The 2sσ level of C⁵⁺ beside an antiproton at R = 2.5 bohr

An electron in ℝ³ has H = −½Δ − 6/r_A + 1/r_B in atomic units, with A and B fixed 2.5 apart. In ξ = (r_A+r_B)/2.5 and η = (r_B−r_A)/2.5, 2sσ has axial angular momentum m = 0, one node in ξ and no node in η. We enclose the 2sσ eigenvalue E.

Bounds are rounded outwards (lower ones down, upper ones up). Gaps and percentages come from the printed numbers, unless stated otherwise.

At R = 0 the level is the 2s state of charge 5, at −25/8. At large R, 2sσ becomes A's n = 2 parabolic state with n₁ = 1, n₂ = 0, at −9/2. The multipole series −9/2 + 1/R − 1/(2R²) + 1/(6R³) estimates −4.1693, without proof.

With E = −(8/25)p², 2r_Ar_B(H−E) splits into
X = −∂(ξ²−1)∂ + p²(ξ²−1) − 12.5ξ on ξ > 1 and Y = −∂(1−η²)∂ + p²(1−η²) − 17.5η on |η| < 1.
Let α be X's second eigenvalue, and β Y's lowest. Both grow with p, and they cancel at the p of 2sσ. So any p and λ with α ≥ λ ≥ −β prove E ≥ −(8/25)p², and the reverse inequalities prove the reverse.

For a lower bound take p = 3.63 and λ = 9.1, and put ν = 12.5/2p = 625/363 and x = 7.26(ξ−1). Expand in Laguerre functions, f = e^(−x/2) Σ cₖLₖ(x). X is the diagonal 14.52(k+1/2) − ν(ν−1) − 12.5, plus D†D with D = x d/dx + x/2 − 262/363. D†D is a sum of squares that link neighbouring k. Dropping the squares that reach k ≥ 3 can only lower X − 9.1. It leaves a diagonal tail ≥ 27.9 and this form, exact in the proof and rounded here:
−15.58c₀² − 1.063c₁² + 13.46c₂² + (0.7218c₀ + c₁)² + (−0.2782c₁ + 2c₂)².
Gaussian elimination, here and below on the exact form, gives the pivots −15.1 (c₀), 0.0493 (c₁), 11.2 (c₂). Each negative one counts an eigenvalue under λ, and with one negative pivot, α ≥ 9.1.

On series Σ (2l+1)uₗPₗ(η) of Legendre polynomials, Y + 9.1 has the form Σ [(2l+1)(l²+l−8.4)uₗ² + 17.5(l+1)(uₗ−uₗ₊₁)² + 13.1769(l+1)(l+2)(uₗ−uₗ₊₂)²/(2l+3)]. Dropping the squares that reach l ≥ 6 leaves a tail ≥ 33.6 and this symmetric 6×6 band matrix:
l | diagonal | to l+1 | to l+2 | pivot
0 | 17.88 | −17.5 | −8.785 | 17.9
1 | 49.11 | −35 | −15.81 | 32.0
2 | 106.9 | −52.5 | −22.59 | 43.1
3 | 192.8 | −70 | −29.28 | 57.9
4 | 284.5 | −87.5 | – | 68.3
5 | 354.4 | – | – | 42.0
With no negative pivot, β ≥ −9.1 and E ≥ −(8/25)(3.63)² ≥ −4.217.

For an upper bound keep every square, but set the coefficients with k ≥ 3 or l ≥ 6 to zero, which can only raise α and β. At p = 3.6, λ = 8.95 and ν = 125/72, X − 8.95 gives
−15.53c₀² − 1.128c₁² + 13.27c₂² + (0.7361c₀ + c₁)² + (−0.2639c₁ + 2c₂)² + (−1.264c₂)²,
with pivots −15.0 (c₀), −0.0222 (c₁), 31.4 (c₂), so α < 8.95. Y + 8.95 gives Σ [(2l+1)(l²+l−8.55)uₗ² + 17.5(l+1)(uₗ−uₗ₊₁)² + 12.96(l+1)(l+2)(uₗ−uₗ₊₂)²/(2l+3)], which is about −3.1 at (u₀, u₁, u₂, u₃, u₄, u₅) = (22, 17, 10, 5, 2, 1). So β < −8.95 and E < −4.147.

Keeping N Laguerre and L Legendre terms, and tuning p, gives these bounds on E. The spreads are the distances between the two bounds on α, and on β, at the true p.
N | L | α spread | β spread | lower | upper | gap/(−E) | time
0 | 0 | – | – | −8.16 | none | – | 4 ms
3 | 2 | 0.001 | 14 | −6.81 | −2.87 | 94% | 6 ms
3 | 4 | 0.001 | 3 | −4.92 | −4.03 | 21% | 7 ms
3 | 6 | 0.001 | 0.1 | −4.202 | −4.166 | 0.86% | 6 ms
3 | 8 | 0.001 | 0.001 | −4.17134 | −4.17060 | 0.018% | 6 ms
4 | 10 | 4×10⁻⁵ | 5×10⁻⁶ | −4.170717 | −4.170704 | 0.00031% | 7 ms
5 | 12 | 2×10⁻⁶ | 8×10⁻⁹ | −4.17070682 | −4.17070639 | 1.0×10⁻⁵% | 8 ms
6 | 12 | 8×10⁻⁸ | 8×10⁻⁹ | −4.170706509 | −4.170706484 | 6.0×10⁻⁷% | 7 ms
The first row, with no squares, solves 6p + 6.25/p − 39.0625/p² = 30. With long cuts but one whole group of squares omitted, the bound is −5.24 without p²(1−η²) (26% too low), −4.81 without 17.5(1−η) (15% too low) and −4.47 without D†D (7.2% too low). The estimate −4.1693 was 0.034% too high.

Uncertified, the eigenfunctions of X and Y for 2sσ have ⟨ξ⟩ = 1.386, ⟨ξ²⟩ = 2.015, ⟨η⟩ = 0.885 and ⟨η²⟩ = 0.796. So ⟨1/r_A⟩ = (4/5)(1.386 + 0.885)/(2.015 − 0.796) = 1.49, ⟨1/r_B⟩ = (4/5)(1.386 − 0.885)/(2.015 − 0.796) = 0.329. Their unrounded values give ⟨−½Δ⟩ = 4.44 and, by the virial theorem, dE/dR = −0.11.

Stretching the pair in 2sσ, cuts that reach a gap of 0.01% before rounding give:
R | p | N | L | E
1.2 | 1.7 | 4 | 7 | [−3.9359, −3.9357]
2.5 | 3.6 | 4 | 8 | [−4.1711, −4.1706]
4 | 5.9 | 3 | 10 | [−4.2792, −4.2788]
6 | 8.8 | 3 | 12 | [−4.3467, −4.3464]
10 | 15 | 3 | 15 | [−4.4050, −4.4048]
20 | 30 | 3 | 20 | [−4.4515, −4.4511]